The first electron miniband of an InGaAs-based superlattice with eight layers in 18.3 nm

At zero in-plane momentum, an electron's envelope u(z) has H = −(d/dz) p (d/dz) + V, with p = (38.1/m) meV nm² for a relative mass m. These model layers repeat without end:

layer | material | d (nm) | V (meV) | m
1 | In0.52Al0.48As | 0.8 | 520 | 0.075
2 | In0.53Ga0.47As | 3.5 | 0 | 0.043
3 | In0.52Al0.48As | 2 | 520 | 0.075
4 | In0.53Ga0.47As | 2.5 | 0 | 0.043
5 | In0.52Al0.48As | 1 | 520 | 0.075
6 | In0.53Ga0.47As | 3 | 0 | 0.043
7 | In0.52Al0.48As | 2.5 | 520 | 0.075
8 | In0.53Ga0.47As | 3 | 0 | 0.043

Enclose miniband 1 for all Bloch vectors, in meV.

All bounds are rounded outwards (lower ones down, upper ones up). Widths, gaps and percentages come from the printed bounds.

A free (Neumann) cut lets u jump, so it can only lower the levels. A hard (Dirichlet) one forces u = 0, and can only raise them. Neither leaves any dependence on the Bloch vector. Cutting all eight interfaces leaves boxes with levels V + p(jπ/d)², from j = 0 if free and j = 1 if hard. Here p ≈ 508, 886, 508, 886, 508, 886, 508, 886 and pπ²/d² ≈ 7834, 714, 1253, 1399, 5014, 972, 802, 972. Rounded outwards, the free levels start 0, 0 and the hard ones 714, 972.

Cutting through the middles of layers 1, 3, 5 and 7 leaves four wells.

between layers | lowest free levels ≥ | lowest hard levels ≤
1 and 3 | 113.5, 623.7 | 300.0, 1269.1
3 and 5 | 163.0 | 431.9
5 and 7 | 146.2 | 328.3
7 and 1 | 137.9 | 346.5

Sorted, these put miniband 1 in [113.5, 300.0] and miniband 2 above 137.9, which doesn't separate them.

Each level is certified by a count. A layer's solution with end values u and w gives ⟨H − E⟩ = a(u² + w²) − 2buw, where q = √(|E − V|/p), a = pq cot qd and b = pq/sin qd (hyperbolic if E < V). Adding these forms gives an exact Schur complement, a cyclic matrix in which neighbouring interfaces couple by −b (the last by +b if u is antiperiodic). So the levels below E number Σ ⌊qd/π⌋, over layers with E > V, plus that matrix's negative pivots (Wittrick–Williams).

By Floquet theory the bottom of miniband 1 is the first periodic level. At E = 132.2, with p and q unrounded in the later columns:

layer | E − V | q | qd | a | b
1 | −387.8 | 0.8737 | 0.699 | 735.19 | 586.10
2 | 132.2 | 0.3863 | 1.352 | 76.13 | 350.61
3 | −387.8 | 0.8737 | 1.747 | 471.64 | 159.50
4 | 132.2 | 0.3863 | 0.966 | 236.73 | 416.15
5 | −387.8 | 0.8737 | 0.874 | 631.13 | 448.69
6 | 132.2 | 0.3863 | 1.159 | 149.57 | 373.50
7 | −387.8 | 0.8737 | 2.184 | 455.24 | 101.20
8 | 132.2 | 0.3863 | 1.159 | 149.57 | 373.50

From the interface before layer 1, the diagonal is 884.76, 811.32, 547.77, 708.37, 867.86, 780.70, 604.81, 604.81 and the corner entry −373.50. These rounded entries have pivots 885, 423, 257, 609, 584, 436, 285, 1.2, of the same signs as the exact ones, so the count is 0 + 0 = 0 and the bottom is above 132.2.

The top of miniband 1 is the first antiperiodic level. At E = 136.8:

layer | E − V | q | qd | a | b
1 | −383.2 | 0.8685 | 0.695 | 734.04 | 586.64
2 | 136.8 | 0.3929 | 1.375 | 68.96 | 354.92
3 | −383.2 | 0.8685 | 1.737 | 469.43 | 160.31
4 | 136.8 | 0.3929 | 0.982 | 232.34 | 418.56
5 | −383.2 | 0.8685 | 0.869 | 629.74 | 449.34
6 | 136.8 | 0.3929 | 1.179 | 143.93 | 376.73
7 | −383.2 | 0.8685 | 2.171 | 452.83 | 101.95
8 | 136.8 | 0.3929 | 1.179 | 143.93 | 376.73

From the interface before layer 1, the diagonal is 877.97, 803.00, 538.39, 701.77, 862.08, 773.67, 596.76, 596.76 and the corner entry 376.73. These rounded entries have pivots 878, 411, 232, 591, 566, 417, 256, −0.70, of the same signs as the exact ones, so the count is 0 + 1 = 1 and the top is below 136.8.

Bisecting on the same count gives the levels for each choice of cut:

cut at | bottom ≥ | top ≤ | excess over the last row's width | time
every interface | 0 | 714 | 1.6×10⁴% | –
every barrier | 113.5 | 300.0 | 4026% | 0.2 s
middle of layer 1 only | 125.2 | 167.8 | 842% | 64 ms on average
middle of layer 2 only | 118.0 | 168.4 | 1015% | –
middle of layer 3 only | 126.9 | 147.0 | 345% | –
middle of layer 4 only | 132.24 | 138.29 | 34% | –
middle of layer 5 only | 132.25 | 137.12 | 7.7% | –
middle of layer 6 only | 131.59 | 136.77 | 15% | –
middle of layer 7 only | 130.54 | 139.87 | 106% | –
middle of layer 8 only | 115.8 | 162.6 | 935% | –
no cut | 132.25 | 136.77 | – | 61 ms

The free cut in layer 1 loses about 7.1 at the bottom. Adding γu² just after it and subtracting γu² just before it changes nothing in the uncut crystal, but makes the bound 129.53 at γ = 24, 132.25 at γ = 48 and 120.96 at γ = 96 meV nm. These γ are chosen from the uncut crystal's edge state, as about half, once and twice its p(du/dz)/u ≈ 47.9 there.

With no cut, the bottom is also at most 132.26 and the top at least 136.76, so the width lies in [4.50, 4.52]. Miniband 2 starts in [168.53, 168.54], so the gap above lies in [31.76, 31.78].